A one-dimensional mixture of three Bose gases and one Fermi gas with contact repulsion

Spinless particles fill an infinite line, with ħ = 1, total density 1 and pair potentials λc δ(x − x′). We bound the ground-state energy per particle, E, at λ = 0.02, 0.1, 0.5 and 5.

Species | Density | Mass | c with A | c with B | c with C | c with D
A (boson) | 0.2 | 1 | 2 | 2 | 2 | 1
B (boson) | 0.1 | 5 | 2 | 5 | 2 | 2
C (boson) | 0.4 | 5 | 2 | 2 | 3 | 2
D (fermion) | 0.3 | 0.5 | 1 | 2 | 2 | –

Bounds on E and e(γ) are rounded outwards (lower ones down, upper ones up). Gaps come from the printed numbers.

A Lieb–Liniger gas of density n, inverse mass μ and coupling g has the energy density μn³e(γ)/2, with γ = g/(μn). Here e rises from γ at weak coupling to π²/3, and is enclosed from its integral equation, at the unrounded γ. The lowest state of any symmetry is bosonic, so this is a lower bound for any set of species that share μ and g. Split H into such pieces, where the μ's of those that hold a species add to at most its 1/mass, and the g's of those that hold a pair to at most its λc. The pieces' energies add to a lower bound. Like fermions never meet, so their coupling counts as ∞.

λ | Piece | n | μ | g | γ | e(γ) ≥ | Energy
0.02 | ABCD | 1 | 0.028 | 0.02 | 0.714 | 0.4906 | 0.00687
0.02 | ABC | 0.7 | 0.154 | 0.02 | 0.186 | 0.1538 | 0.00406
0.02 | BD | 0.4 | 0.0058 | 0.02 | 8.62 | 2.202 | 0.00041
0.02 | CD | 0.7 | 0.018 | 0.02 | 1.59 | 0.8973 | 0.00277
0.02 | B | 0.1 | 0.0122 | 0.04 | 32.8 | 2.923 | 0.00002
0.02 | D | 0.3 | 1.9482 | ∞ | ∞ | 3.289 | 0.08650
So E ≥ 0.1006.
0.1 | ABCD | 1 | 0.08 | 0.1 | 1.25 | 0.7557 | 0.03023
0.1 | ABC | 0.7 | 0.074 | 0.1 | 1.93 | 1.025 | 0.01301
0.1 | BD | 0.4 | 0.029 | 0.1 | 8.62 | 2.202 | 0.00204
0.1 | CD | 0.7 | 0.046 | 0.1 | 3.11 | 1.379 | 0.01088
0.1 | B | 0.1 | 0.017 | 0.2 | 118 | 3.180 | 0.00003
0.1 | D | 0.3 | 1.845 | ∞ | ∞ | 3.289 | 0.08192
So E ≥ 0.1381.
0.5 | ABCD | 1 | 0.13 | 0.5 | 3.85 | 1.552 | 0.1009
0.5 | BCD | 0.8 | 0.07 | 0.5 | 8.93 | 2.228 | 0.0399
0.5 | A | 0.2 | 0.87 | 0.5 | 2.87 | 1.318 | 0.0046
0.5 | D | 0.3 | 1.8 | ∞ | ∞ | 3.289 | 0.0799
So E ≥ 0.225. Unused coupling: AB 0.5, AC 0.5, BB 1.5, CC 0.5.
5 | ABCD | 1 | 0.2 | 3 | 15.0 | 2.5719 | 0.2572
5 | AD | 0.5 | 0.8 | 2 | 5.00 | 1.7688 | 0.0884
5 | D | 0.3 | 1 | ∞ | ∞ | 3.2898 | 0.0444
So E ≥ 0.390. Unused coupling: AA 5, AB 7, AC 7, BB 22, BC 7, BD 7, CC 12, CD 7.

From above, a group of species shares one Lieb–Liniger wavefunction, with μ averaged over its particles and g over its pairs. Groups that overlap are independent, and add the mean field λc n n′ for each two of their species. Separate domains divide the line; n is then the density inside one, and its energy is weighted by its share.

λ | Group | Domain (share) | n | μ | g | γ | e(γ) ≤ | Energy
0.02 | A | 1 (1) | 0.2 | 1 | 0.04 | 0.200 | 0.1647 | 0.00066
0.02 | BC | 1 (1) | 0.5 | 0.2 | 0.0552 | 0.552 | 0.3975 | 0.00497
0.02 | D | 1 (1) | 0.3 | 2 | ∞ | ∞ | 3.290 | 0.08883
Mean field adds 0.01120, so E ≤ 0.1057.
0.1 | A | 1 (1) | 0.2 | 1 | 0.2 | 1.00 | 0.6393 | 0.00256
0.1 | BC | 1 (1) | 0.5 | 0.2 | 0.276 | 2.76 | 1.288 | 0.01610
0.1 | D | 1 (1) | 0.3 | 2 | ∞ | ∞ | 3.290 | 0.08883
Mean field adds 0.05600, so E ≤ 0.1635.
0.5 | ABC | 1 (1) | 0.7 | 3/7 | 117/98 | 3.98 | 1.581 | 0.1162
0.5 | D | 1 (1) | 0.3 | 2 | ∞ | ∞ | 3.290 | 0.0888
Mean field adds 0.1800, so E ≤ 0.385.
5 | A | 1 (0.2) | 1 | 1 | 10 | 10.0 | 2.311 | 0.2311
5 | BC | 2 (0.34) | 25/17 | 0.2 | 13.8 | 46.9 | 3.027 | 0.3273
5 | D | 3 (0.46) | 15/23 | 2 | ∞ | ∞ | 3.290 | 0.4198
So E ≤ 0.979.

Method | λ = 0.02 | λ = 0.1 | λ = 0.5 | λ = 5
E ≥, pieces of one species (0.03 s per λ) | 0.0929 | 0.1014 | 0.113 | 0.121
E ≥, pieces of up to two species (0.1 s) | 0.0967 | 0.1214 | 0.176 | 0.298
E ≥, pieces of up to three species (0.2 s) | 0.1002 | 0.1361 | 0.208 | 0.345
E ≥, pieces of up to four species (0.2 s) | 0.1006 | 0.1381 | 0.225 | 0.390
E ≤, all independent | 0.1058 | 0.1655 | 0.434 | 3.322
E ≤, one group | 1.4805 | 1.4805 | 1.481 | 1.481
E ≤, all apart | 0.2030 | 0.3530 | 0.623 | 0.983
E ≤, best grouping | 0.1057 | 0.1635 | 0.385 | 0.979
best gap/upper bound | 4.8% | 16% | 42% | 60%